A massless particle in a well behind a barrier: local-energy bounds for a nonlocal operator

In the continuum in three dimensions (ħ = c = 1), H = |p| + V(r), where |p| = √(−∇²) and V = 10(r − 3)e^(−r). Bound the lowest level E for ℓ = 0, ℓ = 1 and ℓ = 3. Gaps are relative to the binding energy.

Bounds are rounded outwards (lower ones down, upper ones up). Gaps come from the printed numbers.

Dividing out r^ℓ turns each sector into the radial problem in D = 3 + 2ℓ dimensions. The kernel of |p| is negative off the diagonal, so Barta's inequality survives: E ≥ inf L, with L = V + (|p|ψ)/ψ, for any positive ψ. Take ψ = z^h Q(z), with z = a²/(a² + r²), h = (D + 1)/2 and a polynomial Q. Since z^h is the Poisson kernel, |p| acts on it by a derivative in a, and further derivatives give |p|z^(h+j) = z^h Tⱼ(z)/a, with T₀ = 2hz − 1 and Tⱼ₊₁ = Tⱼ + [Tⱼ/2 − (1 − z)(hTⱼ + zTⱼ′)]/(h + j). For each number of terms, a is chosen anew and linear programs choose Q, which is rounded to integers, and interval arithmetic proves each infimum. The tables show L at a few radii, the Ritz upper bound from the same functions, and the gap between the two bounds.

For ℓ = 0, D = 3, and the recursion starts with T₀ = −1 + 4z, T₁ = −1/4 − 2z + 6z², T₂ = −1/8 − z/2 − 3z² + 8z³ and T₃ = −5/64 − z/4 − 3z²/4 − 4z³ + 10z⁴.
- a = 0.25 and Q = 1 give L = V + (−4 + 16z) ≥ −18, tightest at r = 0. This ψ has ⟨|p|⟩ = 6 and ⟨V⟩ ≈ −22.851.
- a = 0.25 and Q = 6 + z give L = V + (−25 + 88z + 24z²)/Q ≥ −17.66, tightest at r ≈ 0.29.
- a = 0.2 and Q = 28 − 33z + 15z² give L = V + (−865 + 6820z − 9720z² + 4800z³)/(8Q) ≥ −17.1, tightest at r ≈ 0.13 and 0.26.
- a = 0.25 and Q = 3 + 12z − 21z² + 11z³ give L = V + (−271 − 272z + 8112z² − 13568z³ + 7040z⁴)/(16Q) ≥ −17.07, tightest at r ≈ 0.14 and 0.34.
- a = 0.25 and Q = 7 + 261z − 737z² + 1036z³ − 763z⁴ + 237z⁵ give L ≥ −16.97, tightest at r ≈ 0, 0.13 and 0.27.
terms | L(0.04) | L(0.12) | L(0.25) | L(0.5) | L(1.2) | lower | upper | gap | lower bound's time
1 | −16.8 | −16.5 | −17.4 | −16.0 | −8.8 | −18 | −16.85 | 6.8% | 7 ms
2 | −16.45 | −16.39 | −17.57 | −16.20 | −8.95 | −17.66 | −16.851 | 4.8% | 0.1 s
3 | −16.44 | −17.07 | −17.10 | −15.67 | −8.59 | −17.1 | −16.862 | 1.4% | 0.2 s
4 | −16.25 | −17.00 | −16.97 | −16.48 | −10.28 | −17.07 | −16.896 | 1.0% | 0.2 s
6 | −16.358 | −16.963 | −16.967 | −16.705 | −14.12 | −16.97 | −16.8997 | 0.42% | 0.4 s
With up to eight terms Ritz reaches −16.8997, which leaves a gap of 0.42% of the binding energy, itself about 16.9.

For ℓ = 1, D = 5, and the recursion starts with T₀ = −1 + 6z, T₁ = −1/6 − 2z + 8z², T₂ = −1/16 − 3z/8 − 3z² + 10z³ and T₃ = −1/32 − 3z/20 − 3z²/5 − 4z³ + 12z⁴.
- a = 0.3 and Q = 1 give L = V + (−10 + 60z)/3 ≥ −13.58, tightest at r ≈ 0.38. This ψ has ⟨|p|⟩ = 25/3 and ⟨V⟩ ≈ −21.066.
- a = 0.25 and Q = 9 − 14z + 7z² give L = V + (−341 + 3810z − 6384z² + 3360z³)/(12Q) ≥ −13, tightest at r ≈ 0.15 and 0.38.
- a = 0.3 and Q = 14 + 10z − 37z² + 23z³ give L = V + (−6755 + 35724z + 85056z² − 221760z³ + 132480z⁴)/(144Q) ≥ −12.94, tightest at r ≈ 0.19 and 0.37.
- a = 0.3 and Q = 39 + 1775z − 5686z² + 8268z³ − 6031z⁴ + 1804z⁵ give L ≥ −12.839, tightest at r ≈ 0.28.
- With two terms the search removed under 15% of the error, so no bound is listed.
terms | L(0.05) | L(0.15) | L(0.3) | L(0.6) | L(1.5) | lower | upper | gap | lower bound's time
1 | −11.94 | −11.86 | −13.34 | −12.50 | −5.91 | −13.58 | −12.732 | 6.6% | 9 ms
3 | −11.19 | −13.00 | −12.88 | −12.07 | −5.69 | −13 | −12.789 | 1.6% | 0.2 s
4 | −11.91 | −12.85 | −12.89 | −12.12 | −5.90 | −12.94 | −12.805 | 1.1% | 0.2 s
6 | −12.122 | −12.829 | −12.838 | −12.622 | −9.76 | −12.839 | −12.8095 | 0.23% | 0.4 s
With up to eight terms Ritz reaches −12.8095, which leaves a gap of 0.23% of the binding energy, itself about 12.8.

For ℓ = 3, D = 9, and the recursion starts with T₀ = −1 + 10z, T₁ = −1/10 − 2z + 12z², T₂ = −1/40 − z/4 − 3z² + 14z³ and T₃ = −1/112 − z/14 − 3z²/7 − 4z³ + 16z⁴.
- a = 0.4 and Q = 1 give L = V + (−5 + 50z)/2 ≥ −8, tightest at r ≈ 0.57. This ψ has ⟨|p|⟩ = 45/4 and ⟨V⟩ ≈ −18.209.
- a = 0.4 and Q = 29 − 47z + 25z² give L = V + (−997 + 15110z − 25560z² + 14000z³)/(16Q) ≥ −7.229, tightest at r ≈ 0.44.
- a = 0.4 and Q = 8 − 11z + 3z² + 2z³ give L = V + (−979 + 14155z − 19860z² + 4760z³ + 4480z⁴)/(56Q) ≥ −7.213, tightest at r ≈ 0.27 and 0.50.
- a = 0.4 and Q = 30 + 908z − 3660z² + 6073z³ − 4823z⁴ + 1518z⁵ give L ≥ −7.158, tightest at r ≈ 0.22, 0.36 and 0.61.
- With two terms the search removed under 15% of the error, so no bound is listed.
terms | L(0.08) | L(0.25) | L(0.5) | L(1) | L(2.5) | lower | upper | gap | lower bound's time
1 | −5.42 | −5.94 | −7.91 | −6.41 | −2.29 | −8 | −6.959 | 15% | 10 ms
3 | −5.770 | −7.139 | −7.217 | −5.624 | −1.837 | −7.229 | −7.1312 | 1.4% | 0.2 s
4 | −5.876 | −7.205 | −7.212 | −5.694 | −1.885 | −7.213 | −7.1358 | 1.1% | 0.3 s
6 | −4.780 | −7.146 | −7.143 | −6.593 | −4.340 | −7.158 | −7.1396 | 0.26% | 0.5 s
With up to eight terms Ritz reaches −7.1396, which leaves a gap of 0.26% of the binding energy, itself about 7.15.

The step from ℓ = 0 to ℓ = 1 is between 4.060 and 4.161.